Spectral gap of wires joined as a wheel with four spokes

The wires are AB, AC, CD of length 1; AD, AE, BC, BE, DE of length 2. The Hamiltonian is −d²/dx², with ψ continuous and outgoing slopes that add up to zero at each vertex, so λ₁ = 0. Bound the gap λ₂. How far does it rise when two vertices are merged?

Bounds are rounded outwards (lower ones down, upper ones up). Percentages and ratios come from the printed bounds.

No single cut disconnects the graph, so rearrangement compares it with a ring of the same length 13: λ₂ ≥ 4π²/169 ≥ 0.233.

From above, take ψ linear on each wire, with A = −3, B = 0, C = −8, D = −5, E = 12.

wire | ℓ | ∫ψ′² | ∫ψ | ∫ψ²
AB | 1 | 9 | −3/2 | 3
AC | 1 | 25 | −11/2 | 97/3
AD | 2 | 2 | −8 | 98/3
AE | 2 | 225/2 | 9 | 78
BC | 2 | 32 | −8 | 128/3
BE | 2 | 72 | 12 | 96
CD | 1 | 9 | −13/2 | 43
DE | 2 | 289/2 | 7 | 218/3
all | 13 | 406 | −3/2 | 1201/3

With its mean removed, λ₂ ≤ 406/(1201/3 − (−3/2)²/13) = 63336/62425 ≤ 1.015.

On all such functions, ∫ψ′² − 0.99∫ψ² has the diagonal (1.02, 0.35, 1.18, 0.35, −0.48) and the off-diagonals −1.165 for ℓ = 1 and −0.83 for ℓ = 2. Of its pivots 1.02, −0.981, 4.61, 0.591, 0.067, one is negative, so these functions' gap exceeds 0.99. The rest of a general ψ vanishes at the vertices, adds its energy without a cross term, and costs at least π²/4. By Cauchy–Schwarz, 1/λ₂ ≤ 1/0.99 + 4/π², so λ₂ ≥ 0.7065. Dividing the wires into equal elements, the same two arguments give:

length | nodes | lower | upper | width/upper | time
1 | 10 | 0.806 | 0.878 | 8.2% | 2 ms
1/2 | 23 | 0.817 | 0.835 | 2.2% | 2 ms
1/4 | 49 | 0.8195 | 0.8238 | 0.52% | 4 ms
1/8 | 101 | 0.8200 | 0.8212 | 0.15% | 8 ms

On a wire of length ℓ, a solution of energy k² is fixed by its end values, which allows an exact count. The number of levels below k² is Σ⌊kℓ/π⌋ plus the number of negative Gaussian pivots of the vertex matrix with diagonal Σ cot kℓ and off-diagonals −1/sin kℓ.

Here every kℓ is below π, so only the pivots count.

k | pivots, A to E | count
0.90568 | 1.08, −1.20, 5.13, 0.533, 6.3×10⁻⁵ | 1
0.90569 | 1.08, −1.20, 5.13, 0.533, −2.4×10⁻⁵ | 2

The count alone gives 0.820256 ≤ λ₂ ≤ 0.820275, and its lower bound is 3.5 times the first one.

Merging is one constraint, so the new gap lies between λ₂ and λ₃. The same count gives λ₃ ≤ 0.9105, and is repeated for each of the ten pairs.

merged | trial ψ at its vertices | new λ₂ ≥ | new λ₂ ≤ | change of midpoint
C with E | −8, 12 | 0.90932 | 0.90933 | +11%
D with E | −5, 12 | 0.89166 | 0.89167 | +8.7%
A with E | −3, 12 | 0.90644 | 0.90645 | +11%
B with E | 0, 12 | 0.86462 | 0.86463 | +5.4%
B with C | 0, −8 | 0.84704 | 0.84705 | +3.3%
A with C | −3, −8 | 0.86134 | 0.86135 | +5.0%
B with D | 0, −5 | 0.82338 | 0.82339 | +0.38%
A with B | −3, 0 | 0.82507 | 0.82508 | +0.59%
C with D | −8, −5 | 0.82761 | 0.82762 | +0.90%
A with D | −3, −5 | 0.82115 | 0.82116 | +0.11%

Among these, the largest rise is 11%, for C with E.